Free energy of the three-species Widom–Rowlinson gas on the stacked kagome lattice

The infinite stacked kagome lattice has sites A, B and C in each cell (x,y,z). The bonds are A–A(0,0,1), A–B, A–B(−1,0,0), A–C, A–C(0,−1,0), B–B(0,0,1), B–C, B–C(1,−1,0), C–C(0,0,1) and their translates, where a bare letter means cell 0. Each site is empty (0, with n = 0) or holds a particle a, b or c (n = 1). cᵢⱼ is 1 for two particles of different species and otherwise 0. The Boltzmann weight has a factor (1 − cᵢⱼ) for each bond and (1/3)^nᵢ for each site. Z sums these weights on a box of N sites with free boundaries. Bound p = lim (ln Z)/N, which is −βf per site.

Bounds are rounded outwards (lower ones down, upper ones up). Gaps and percentages come from the printed numbers.

Give the states 0, a, b, c independent probabilities (3/4, 0, 1/4, 0) on every site, which breaks no exclusion. By Gibbs–Bogoliubov, p is at least any state's entropy plus its mean log weight, here 0.5623 + (1/4) ln(1/3), so p ≥ 0.2876.

Order the sites by z, then y, then x, then letter, and write the weight as a product of one factor W per site, which depends on that site and on a few earlier ones, its shield. Summing over the last site turns its W into a number R(shield), and so on backwards, so each site multiplies Z by between min R and max R. Moving a positive factor from some sites in one W to their translates in another leaves p unchanged, and can make R more even. Each site is numbered 0, and its shield 1, 2, … is the first k of its list.
A: B(−1,0,0), C(0,−1,0), A(0,0,−1), C(1,−1,0), C(0,0,−1), B(0,0,−1), A(0,1,−1), B(−1,1,−1), A(1,0,−1)
B: A, C(1,−1,0), B(0,0,−1), C(0,0,−1), A(1,0,−1), C(2,−1,0), A(0,1,−1), C(1,0,−1), B(−1,1,−1)
C: B, A, C(0,0,−1), A(0,1,−1), B(−1,1,−1), C(−1,0,0), C(0,1,−1), B(0,1,−1), C(−1,1,−1)
Shield states are listed up to permuting the species. States that break an exclusion within the shield cannot occur, and are left out.

With nothing moved, only the sites that interact with site 0 matter.
A: With the exclusion already obeyed on 1–2, W = (1 − c₀₁)(1 − c₀₂)(1 − c₀₃) · (1/3)^n₀, so R(000) = 1 + 3×1/3 = 2, R(0ab) = R(a0b) = R(aab) = 1, and otherwise R = 4/3.
B: W = (1 − c₀₁)(1 − c₀₂)(1 − c₀₃) · (1/3)^n₀, so R(000) = 1 + 3×1/3 = 2, R(0ab) = R(a0b) = R(aab) = R(ab0) = R(aba) = R(abb) = R(abc) = 1, and otherwise R = 4/3.
C: With the exclusion already obeyed on 1–2, W = (1 − c₀₁)(1 − c₀₂)(1 − c₀₃) · (1/3)^n₀, so R(000) = 1 + 3×1/3 = 2, R(0ab) = R(a0b) = R(aab) = 1, and otherwise R = 4/3.
Hence 1 × 1 × 1 ≤ e^(3p) ≤ 2 × 2 × 2, and 0.000 ≤ p ≤ 0.694.

At k = 3, move factors from 3 of A to 0 of A; 1 of B to 0 of A; 3 of B to 0 of B; 2 of C to 0 of A; 1 of C to 0 of B; 3 of C to 0 of C and 1,2 of C to 0,1 of B.
A: With the exclusion already obeyed on 1–2, W = (1 − c₀₁)(1 − c₀₂)(1 − c₀₃) · (1/3)^n₀ · (3/4)^(n₀ − n₃) · (6/7)^n₀ · (4/5)^n₀, so R(000) = 1 + 3×6/35 = 53/35, R(0a0) = R(a00) = R(aa0) = 1 + 6/35 = 41/35, R(0ab) = R(a0b) = R(aab) = 4/3, and otherwise R = 164/105.
B: W = (1 − c₀₁)(1 − c₀₂)(1 − c₀₃) · (1/3)^n₀ · (7/6)^(−n₀ + n₁ + n₃) · (4/5)^(n₀ − n₀n₁), so R(000) = 59/35, R(00a) = R(0aa) = 43/30, R(0a0) = 43/35, R(0ab) = R(ab0) = 7/6, R(a00) = R(aa0) = 3/2, R(a0a) = R(aaa) = 49/36 + 7/18 = 7/4, and otherwise R = 49/36.
C: With the exclusion already obeyed on 1–2, W = (1 − c₀₁)(1 − c₀₂)(1 − c₀₃) · (1/3)^n₀ · (5/4)^(−n₀ + n₁ − n₁n₂ + n₂ + n₃), so R(000) = 1 + 3×4/15 = 9/5, R(0aa) = R(a0a) = R(aaa) = 25/16 + 5/12 = 95/48, R(0ab) = R(a0b) = R(aab) = 25/16, and otherwise R = 19/12.
Hence 41/35 × 7/6 × 25/16 ≤ e^(3p) ≤ 164/105 × 7/4 × 95/48, and 0.252 ≤ p ≤ 0.563.

Next, arbitrary moved factors are optimized for each side separately, the lower one by a local search. The upper bound is then the Markov entropy decomposition, which replaces the entropy per site by that of a site given its shield. Gaps are relative to Δ ≈ 0.416, the midpoint of the best bounds.
k | shield states | p ≥ | p ≤ | gap/Δ | time
3 | 37 | 0.398 | 0.489 | 22% | 0.3 s
4 | 95 | 0.400 | 0.467 | 16% | 0.4 s
5 | 227 | 0.402 | 0.435 | 7.9% | 0.7 s
6 | 689 | 0.404 | 0.421 | 4.1% | 2 s
7 | 1,857 | 0.406 | 0.421 | 3.6% | 4 s
8 | 4,577 | 0.407 | 0.421 | 3.4% | 10 s
9 | 11,457 | 0.4113 | 0.4199 | 2.1% | 7 s

Adding C(0,0,−1) for A, A(1,0,−1) for B and B(−1,1,−1) for C at k = 5 divides the gap by 2.0, while adding B(−1,1,−1) for A, C(1,0,−1) for B and B(0,1,−1) for C at k = 8 removes 6.7% of it. The Bethe approximation, 0.4149, is not excluded by the bounds. At k = 5, the upper bound is 0.694 with nothing moved, 0.543 with one-site factors, 0.438 with pairs and 0.435 with triples, as with all factors.

The local distribution that attains the k = 9 upper bound has, uncertified, ⟨nᵢ⟩ = 0.244, against 0.250 in the product state. With the weight (1/3)^(nᵢ) changed to w^(nᵢ), w = 1/4 gives p ≤ 0.3539 and w = 4/9 gives p ≤ 0.4948. As p is convex in ln w, with slope ⟨nᵢ⟩, chords to p ≥ 0.4113 prove 0.199 ≤ ⟨nᵢ⟩ ≤ 0.291, averaged over sites. For the entropy s = p − ⟨nᵢ⟩ ln(1/3) that means 0.62 ≤ s ≤ 0.74, out of ln 4 = 1.386.